Three quarks of masses 3, 8 and 8 with a Coulomb strength of 1/4

In the 3D continuum (ħ = 1), with no exchange symmetry imposed, H = p₁²/6 + p₂²/16 + p₃²/16 + Σ (rᵢⱼ − 1/(4rᵢⱼ)). Bound the lowest energy E at zero total momentum.

Final and intermediate bounds are rounded outwards (lower ones down, upper ones up), with their coefficients rounded in the safe direction. Gaps come from the printed numbers.

1. Sharing the kinetic energy. Each of these momenta is conjugate to its pair's separation, and is squared using p₁ + p₂ + p₃ = 0:
k₁₂ = 2p₁/3 − p₂/3, k₁₂² = 2p₁²/3 + p₂²/3 − 2p₃²/9
k₁₃ = 2p₁/3 − p₃/3, k₁₃² = 2p₁²/3 − 2p₂²/9 + p₃²/3
k₂₃ = p₂/2 − p₃/2, k₂₃² = −p₁²/4 + p₂²/2 + p₃²/2
The kinetic energy is at least 0.1425k₁₂² + 0.1425k₁₃² + 7k₂₃²/75, term by term:
p₁²: (2/3)·0.1425 + (2/3)·0.1425 − (1/4)(7/75) = 1/6
p₂²: (1/3)·0.1425 − (2/9)·0.1425 + (1/2)(7/75) = 1/16
p₃²: −(2/9)·0.1425 + (1/3)·0.1425 + (1/2)(7/75) = 1/16

2. The pairs. H is at least the sum of three pair Hamiltonians, each its ak² plus its potential. If φu > 0 and Q = r(h − ε)(φu)/φ ≥ 0, then h ≥ ε, by Barta's inequality. The polynomial u is the series solution of Q = 0, cut off and rounded down.
As 0.1425 ≥ 1/7.02, pairs 12 and 13 are each at least h/7.02, with h = −∇² − 1.755/r + 7.02r.
ε = 5.31, φ = exp(−4.1r): Q = −ru″ − (2 − 8.2r)u′ + (6.445 − 22.12r + 7.02r²)u.
Then u = 1 + 3.222r + 4.177r² + 2.597r³ gives Q ≥ 0.001 + 0.00419r + 0.008925r² + 10.847r³ − 28.124r⁴ + 18.230r⁵ ≥ 0, as 28.124² ≤ 4·10.847·18.230.
As 7/75 ≥ 1/10.8, pair 23 is at least h/10.8, with h = −∇² − 2.7/r + 10.8r.
ε = 5.47, φ = exp(−4.8r): Q = −ru″ − (2 − 9.6r)u′ + (6.9 − 28.51r + 10.8r²)u.
Then u = 1 + 3.45r + 4.73r² + 2.99r³ gives Q ≥ 0.035r + 0.0135r² + 9.150r³ − 34.17r⁴ + 32.29r⁵ ≥ 0, as 34.17² ≤ 4·9.150·32.29.
So E ≥ 5.31/7.02 + 5.31/7.02 + 5.47/10.8 ≥ 2.019.

3. A Gaussian. Take ψ = exp(−(r₁₂² + r₁₃² + 2r₂₃²)/2), and read its coefficients as conductances, with Laplacian
L = [2, −1, −1; −1, 3, −2; −1, −2, 3].
With node 3 grounded, its inverse is [3, 1; 1, 2]/5.
The resistances Rᵢⱼ are 3 (12), 3 (13) and 2 (23), over 5. Each component of rᵢⱼ has the variance Rᵢⱼ/2, so ⟨r⟩ = 2√(R/π) and ⟨1/r⟩ = 2/√(πR), while ⟨pᵢ²⟩ = 3Lᵢᵢ/2. The kinetic energy is (3/4)(2/3 + 3/8 + 3/8) = 17/16, Σ⟨1/r⟩ = 2√(5/π)·(1/√3 + 1/√3 + 1/√2) ≥ 4.6975, and Σ⟨r⟩ = 2(√3 + √3 + √2)/√(5π) ≤ 2.4618.

4. The upper bound. Stretching that state by t gives ⟨H⟩ ≤ 17/(16t²) + 2.4618t − 1.1743/t. At t = 0.8, E ≤ 2.162.

Result: 2.019 ≤ E ≤ 2.162. The gap is 8.6% of the trial state's kinetic energy, (17/16)/0.8² ≈ 1.66. Exact pair levels, which guided each ε, would give 2.075, and a basis of Gaussians gives 2.103 (both uncertified).

Second case. With no exchange symmetry imposed, H = p₁²/6 + p₂²/16 + p₃²/16 + Σ (rᵢⱼ − 0.4/rᵢⱼ).

1. Sharing the kinetic energy. As in the last case.

2. The pairs.
As 0.1425 ≥ 1/7.02, pairs 12 and 13 are each at least h/7.02, with h = −∇² − 2.808/r + 7.02r.
ε = 2.97, φ = exp(−3.7r): Q = −ru″ − (2 − 7.4r)u′ + (4.592 − 16.66r + 7.02r²)u.
Then u = 1 + 2.296r + 1.812r² gives Q ≥ 0.001632r + 3.9069r² − 14.07r³ + 12.720r⁴ ≥ 0, as 14.07² ≤ 4·3.9069·12.720.
As 7/75 ≥ 1/10.8, pair 23 is at least h/10.8, with h = −∇² − 4.32/r + 10.8r.
ε = 1.02, φ = exp(−4.7r): Q = −ru″ − (2 − 9.4r)u′ + (5.08 − 23.11r + 10.8r²)u.
Then u = 1 + 2.54r + 2.278r² gives Q ≥ 0.0012r + 6.4992r² − 25.213r³ + 24.602r⁴ ≥ 0, as 25.213² ≤ 4·6.4992·24.602.
So E ≥ 2.97/7.02 + 2.97/7.02 + 1.02/10.8 = 2201/2340 ≥ 0.940.

3. A Gaussian. As in the last case.

4. The upper bound. Stretching that state by t gives ⟨H⟩ ≤ 17/(16t²) + 2.4618t − 1.879/t. At t = 0.7, E ≤ 1.208.

Result: 0.940 ≤ E ≤ 1.208. The gap is 12.4% of the trial state's kinetic energy, (17/16)/0.7² ≈ 2.17. Exact pair levels would give 1.029, and a basis of Gaussians gives 1.086 (both uncertified).